Free energy of a mixed-spin Heisenberg cluster of seven sites

Quantum spins a, b, c, e, f of size 1/2 and d, g of size 1 have H = ΣJ S·S′ = a·b + a·f + a·g + b·c + b·f + c·d + c·e + d·e + e·f. With ħ and Boltzmann's constant 1, bound F = −T ln Z at T = 1.

Bounds are rounded outwards (lower ones down, upper ones up), and the gaps between them come from the printed numbers.

There are 2⁵ × 3² = 288 states. With X = S(S + 1) = 3/4 and 2, the means mₙ of Hⁿ over them are m₁ = 0, m₂ = ΣJ²XX′/3 = (6×(3/4)² + 3×(3/4)×2)/3 = 21/8 and, with two triangles, abf and cde, m₃ = (2/3)ΣΠ(JX) − ΣJ³XX′/6 = (2/3)(27/64 + 9/8) − (63/8)/6 = −9/32. Exact integer traces give the next ones as 257/16, −755/128, 33035/256, −52955/512.

Adding angular momenta, (a·b + a·f + b·f) ≥ −3/4, a·g ≥ −1, c·(b + d + e) ≥ −3/2 and e·(d + f) ≥ −5/4, so H ≥ −9/2. Parallel spins give the ceiling 3.

Z/288 is the mean over the spectrum of φ(x) = exp(−x), whose derivatives alternate in sign. A Gauss, Radau or Lobatto rule replaces the spectrum by a few weighted nodes with the same first K moments. It fixes none, one or both of those two ends as nodes, and the others are the roots of an orthogonal polynomial. By Hermite's remainder it overestimates Z if it has a node at −9/2, and otherwise underestimates it.
K = 2: Radau gives (7/61) φ(−9/2) + (54/61) φ(7/12) ≈ 10.33 + 0.49, so F ≥ −8.045.
   Radau gives (24/31) φ(−7/8) + (7/31) φ(3) ≈ 1.8572 + 0.0112, so F ≤ −6.288.
K = 3: Lobatto gives (25/483) φ(−9/2) + 0.7829 φ(−39/116) + (64/387) φ(3) ≈ 4.659 + 1.096 + 0.008, so F ≥ −7.415.
   Gauss, from the roots of 56x² + 6x − 147, gives 0.4835 φ((−3 − √8241)/56) + 0.5165 φ((−3 + √8241)/56) ≈ 2.580 + 0.108, so F ≤ −6.651.
K = 4: Radau, from the roots of 15360x² − 12396x − 32129, gives 0.0244732 φ(−9/2) + 0.582172 φ(−1.09800) + 0.393355 φ(1.90503) ≈ 2.203 + 1.745 + 0.059, so F ≥ −7.052.
   Radau, from the roots of 6000x² + 10004x − 7559, gives 0.29518 φ(−2.2318) + 0.5977 φ(0.5645) + 0.1071 φ(3) ≈ 2.750 + 0.340 + 0.005, so F ≤ −6.792.
K = 5: Lobatto, from the roots of 413538x² + 341571x − 637967, gives 0.01210 φ(−9/2) + 0.3902 φ(−1.722) + 0.5070 φ(0.8959) + 0.09068 φ(3) ≈ 1.089 + 2.183 + 0.207 + 0.005, so F ≥ −6.912.
   Gauss, from the roots of x³ + 0.37621x² − 6.0787x − 0.70629, gives 0.19100 φ(−2.6053) + 0.5687 φ(−0.1156) + 0.2403 φ(2.345) ≈ 2.585 + 0.638 + 0.023, so F ≤ −6.840.
K = 6: Radau, from the roots of x³ − 0.59285x² − 5.2967x + 1.3207, gives 0.0066274 φ(−9/2) + 0.270519 φ(−2.15267) + 0.5300 φ(0.2454) + 0.19283 φ(2.500) ≈ 0.5966 + 2.3286 + 0.4147 + 0.0158, so F ≥ −6.874.
   Radau, from the roots of x³ + 2.257x² − 2.943x − 3.076, gives 0.12210 φ(−2.9055) + 0.46012 φ(−0.75454) + 0.3453 φ(1.403) + 0.07251 φ(3) ≈ 2.231 + 0.979 + 0.085 + 0.004, so F ≤ −6.856.

Twenty traces took 0.01 s. Gaps are relative to −T ln 288 − F, which is 1.20 at the last row's midpoint, and K = 11 is skipped.
K | F ≥ | F ≤ | gap
6 | −6.874 | −6.856 | 1.5%
7 | −6.8644 | −6.8606 | 0.32%
8 | −6.86235 | −6.86162 | 0.061%
9 | −6.86188 | −6.86177 | 0.0092%
10 | −6.861814 | −6.861797 | 0.0014%
12 | −6.86180188 | −6.86180161 | 2.3×10⁻⁵%
For the lower bound at K = 6, the bond-by-bond floor −15/2 gives −6.920, and the floor −3.63 from a certified diagonalization gives −6.866.

The susceptibility has χT = tr M²e^(−H/T)/Z, with M = ΣSᶻ. The same rules bound that trace, on the spectrum weighted by M², and it is divided by the opposite bound on Z. The mean of M² over all states is ΣX/3 = 31/12, that of M²H is (2/9)ΣJXX′ = 7/4, and higher powers of H give 733/96, 1439/128, 4769/96, 402509/4608. With K = 12:
T | F ≥ | F ≤ | χT ≥ | χT ≤
4 | −22.980 | −22.979 | 2.176 | 2.177
2 | −11.971 | −11.970 | 1.842 | 1.843
1 | −6.862 | −6.861 | 1.386 | 1.387
1/2 | −4.785 | −4.784 | 0.981 | 0.983
1/4 | −4.10 | −4.06 | 0.74 | 0.94